Temple's bound for H₅⁴⁺ as a centred tetrahedron

Nucleus 1 (charge 1) is at the origin; nuclei 2–5 (charge 1) are 2.5 from the origin along (1,1,1), (1,−1,−1), (−1,1,−1) and (−1,−1,1). They are held fixed. An electron in ℝ³, at distances r₁, …, r₅ from them, has H = −½Δ − 1/r₁ − … − 1/r₅ in atomic units. We enclose its ground energy E from a trial function's mean ⟨H⟩ and variance σ².

Bounds are rounded outwards (lower ones down, upper ones up), and gaps come from the printed numbers. Each basis's ⟨H⟩ and Eckart's numerator are rounded up, and ρ and Eckart's denominator down.

The point group Td makes the sites within {2–5} equivalent. The distances, which the sums use unrounded, are
site | to 1 | to 2 | to 3 | to 4 | to 5 | others' charge/distance, summed | ⟨H⟩ in its 1s orbital
1 | 0 | 2.5 | 2.5 | 2.5 | 2.5 | 1.60 | −2.06
2 | 2.5 | 0 | 4.08 | 4.08 | 4.08 | 1.13 | −1.62

The ground state has no node, so the group leaves it unchanged, and all trial functions below are invariant too. If ρ is at most the next level of that symmetry, then ⟨(H−E)(H−ρ)⟩ ≥ 0, so E ≥ ⟨H⟩ − σ²/(ρ − ⟨H⟩) once ⟨H⟩ < ρ. Birman–Schwinger with N Sturmian shells on each of the 5 sites and a bounded tail certifies these floors under the first three such levels:
N | lowest | second | third | time
2 | −2.80 | −2.68 | −1.87 | 10 ms
4 | −2.16 | −1.63 | −1.12 | 8 ms
6 | −2.12 | −1.45 | −0.940 | 10 ms
8 | −2.12 | −1.42 | −0.900 | 20 ms
12 | −2.11 | −1.40 | −0.883 | 60 ms
20 | −2.105 | −1.392 | −0.8775 | 1.0 s
So take ρ = −1.4.

As a first trial function u, add up
3e^(−0.12r₁²) + 10e^(−0.6r₁²) + 6e^(−4r₁²);
2e^(−0.6rᵢ²) + e^(−4rᵢ²) for i = 2–5.
With T = −½Δ and V = T − H, normalized u has ⟨T⟩ = 0.457, ⟨V⟩ = 2.532, ‖Tu‖² = 0.832, 2⟨Tu,Vu⟩ = 3.691 and ⟨V²⟩ = 7.420. So ⟨H⟩ is in [−2.076, −2.075] and σ² = ‖Hu‖² − ⟨H⟩² ≈ 0.832 − 3.691 + 7.420 − 4.306, from unrounded integrals, is at most 0.256, which gives E ≥ −2.076 − 0.256/0.675 ≥ −2.46.

Now give each site Gaussians with exponents 0.03×2.5ʲ, j = 0–31 for s, 1–10 for p, 1–6 for d and 2–4 for f, and keep their combinations of that symmetry; the interval integrals take 2.4 s. Temple uses the Ritz vector, and Lehmann's bound is Temple's maximized over the basis, which grows in j or in angular momentum, whichever gives the smaller σ². The split is the percentage of σ² within 0.1 of a site, from 0.1 to 1, and beyond 1 (uncertified).
basis | size | ⟨H⟩ | σ² ≤ | split | Temple | Lehmann | its gap/(−E)
s, j≤3 | 8 | −2.058 | 0.362 | 37/55/8 | −2.61 | −2.47 | 20%
s, j≤6 | 14 | −2.100 | 0.219 | 83/15/2 | −2.42 | −2.33 | 11%
s, j≤10 | 22 | −2.1017 | 0.0501 | 82/11/7 | −2.174 | −2.162 | 2.9%
s, j≤15 | 32 | −2.1017 | 0.0135 | 34/41/25 | −2.121 | −2.119 | 0.82%
sp, j≤15 | 42 | −2.10374 | 0.00550 | 77/10/13 | −2.1116 | −2.1108 | 0.34%
sp, j≤20 | 52 | −2.10374 | 0.00179 | 28/30/42 | −2.1063 | −2.1059 | 0.10%
spd, j≤20 | 58 | −2.103928 | 0.000654 | 66/11/23 | −2.10486 | −2.10481 | 0.042%
spd, j≤25 | 68 | −2.103928 | 0.000271 | 17/26/57 | −2.10432 | −2.10428 | 0.017%
spdf, j≤25 | 77 | −2.1039577 | 5.96×10⁻⁵ | 75/10/15 | −2.104043 | −2.104036 | 0.0037%
spdf, j≤31 | 89 | −2.1039577 | 1.90×10⁻⁵ | 21/33/46 | −2.103985 | −2.103979 | 0.0010%
In the last row Temple's bound is 1.90×10⁻⁵/0.704 ≈ 2.7×10⁻⁵ under ⟨H⟩, and beats the Sturmian floor −2.105.

Raising the top exponent from 7.3 to 286 divides σ² by 4.4 and lifts Temple's bound by 0.25, while the unrounded ⟨H⟩ moves by 0.001. A missing cusp costs variance in proportion to (charge × ψ)² at the site. The best ψ has |ψ| = 0.57 at {1} and |ψ| = 0.13 at {2–5}, which, counting every site, predicts shares of 83% and 17%; within 0.1 of the sites, the row s, j≤6 has 83% and 17%.

Leaving out some of the 89 functions moves the two unrounded bounds as follows:
left out | ⟨H⟩ rises by | Lehmann falls by
j>10 | 5.3×10⁻⁶ | 0.049
exponents up to 0.075 | 6.9×10⁻⁷ | 2.4×10⁻⁶
p | 0.00044 | 0.0031
d | 4.2×10⁻⁵ | 0.00038
f | 3.0×10⁻⁵ | 0.00024
those on {1} | 0.059 | 0.020
those on {2–5} | 0.013 | 0.013

The second level's floor from N = 2, −2.68, is under E itself and can't serve as ρ. With ρ = −1.63 from N = 4, Temple's last gap would be 4.0×10⁻⁵ in place of 2.7×10⁻⁵. Ignoring symmetry, ρ couldn't exceed the first excited level, about −1.614 (uncertified), which would widen the gap at least 1.4-fold. Lehmann's method with two levels under ρ = −0.878 gives E ≥ −2.103970. Its floor for the second level of this symmetry, with the second Ritz value, puts that level in [−1.389586, −1.389545], which is [0.714371, 0.714425] above E. By Eckart's inequality, at most (⟨H⟩ − E)/(ρ − E) ≤ 1.3×10⁻⁵/0.703 ≤ 1.9×10⁻⁵ of the last Ritz vector's squared norm lies outside the true state. Altogether −2.10397 ≤ E ≤ −2.1039577.